Vibrational levels v = 0 to 3 of ⁶⁹Ga³¹P

The ³Π state of ⁶⁹Ga³¹P, not rotating and with electron spin ignored, is modelled in cm⁻¹ on the whole line by

H = −1.775 d²/dx² + V, V = 19210y² − 400y³ + 2200y⁴ − 400y⁵, y = 1 − e⁻ˣ < 1.

Here x = 1.5(r − 2.24) for a bond length r in Å, and the reduced mass 21.37 u gives the kinetic coefficient K = 1.775. V was fitted to CCSD(T)/def2-TZVPP energies from 2.02 to 2.64 Å (rms error 4 cm⁻¹ about its unrounded minimum) and made to keep a single well outside that range; the rounded numbers define H.

Enclose the eigenvalues E₀ < … < E₃. Could a single Morse curve have these 4 levels? All claims are about this model, not about experiment.

Bounds, including derived ones and any figure marked "at least", are rounded outwards (lower ones down, upper ones up). Unless stated otherwise, widths and differences come from the printed numbers.

A lower bound on E₃ from a trial function needs one on E₄ first. The Morse curve M = 19300y² − 4 lies under V, since V − M ≈ 4 − 90y² − 400y³ + 2200y⁴ − 400y⁵ is never negative for y ≤ 1 (Sturm's theorem). Its levels, 370.1756(v + ½) − 1.775(v + ½)² − 4, are lower bounds by the min–max principle: E₀ ≥ 180.6, E₁ ≥ 547.2, E₂ ≥ 910.3, E₃ ≥ 1269.8 and E₄ ≥ 1625.8.

As trial functions take φ_v = exp(−(103.85 − v)x − 104.4e⁻ˣ) L_v^(207.7 − 2v)(208.8e⁻ˣ), with L a Laguerre polynomial. They are the eigenfunctions of a Morse curve close to 19346(y − 0.000479)², and their mean energies ε and variances σ² are rational. Kato's inequalities, ε − σ²/(β − ε) ≤ E_v ≤ ε + σ²/(ε − α) for E_(v−1) ≤ α < ε < β ≤ E_(v+1), pass each level's best bound so far to its neighbour. Going down, the first step is 1273.88352 − 7.1855/(1625.8 − 1273.88352) for E₃. Going up from E₀ ≤ 184.3564, the first step is 550.60437 + 2.002/366.24797 for E₁.

v | ε | σ² | lower | upper
0 | 184.35636 | 1.139 | 184.3532 | 184.3564
1 | 550.60437 | 2.002 | 550.5988 | 550.6099
2 | 913.78334 | 3.139 | 913.7746 | 913.7920
3 | 1273.88352 | 7.1855 | 1273.8631 | 1273.9035

Lehmann's method uses all functions at once: if (H − λ)(H − 1625.8) is negative on a j-dimensional space, at least j levels lie between λ and 1625.8, and as at most 4 lie below that, E_(4−j) > λ. Take exp(−(100.85 + k)x − 104.4e⁻ˣ) for k = 0, …, N − 1, which span φ₀ to φ₃ at N = 4. With Ritz values from above, the widths, in parts per million of the fundamental (366.3 cm⁻¹), are as follows. The first row is the table above, and the others are taken before rounding. Only the first row's time includes optimizing the exponents.

functions | E₀ | E₁ | E₂ | E₃ | time
one each | 8.7 | 30 | 48 | 110 | 400 ms
N = 4 | 0.26 | 2.1 | 9.6 | 53 | 5 ms
N = 8 | <0.001 | <0.001 | <0.001 | 0.29 | 8 ms
N = 12 | <0.001 | <0.001 | <0.001 | <0.001 | 10 ms

Combining the same 4 functions divides the width by 33 for E₀, and by 2.1 for E₃. To these digits no ε falls below its level, though only that of φ₀ is an upper bound in general. The best of these enclosures for ⁶⁹Ga³¹P, rounded outwards, are:

v | E_v | E_v − 2E_(v−1) + E_(v−2)
0 | [184.35405, 184.35406] | –
1 | [550.60434, 550.60435] | –
2 | [913.78282, 913.78283] | [−3.07183, −3.07179]
3 | [1273.87797, 1273.87798] | [−3.08335, −3.08331]

A Morse spectrum has equal second differences, so these levels are not one. Extrapolating it from the lowest three gives 3E₂ − 3E₁ + E₀ for v = 3. That lies in [1273.88946, 1273.88953], and is too high by at least 0.011 cm⁻¹.

Gaps and ratios use the printed bounds unless stated. Intermediate decimals and uncertified values are each rounded from full precision.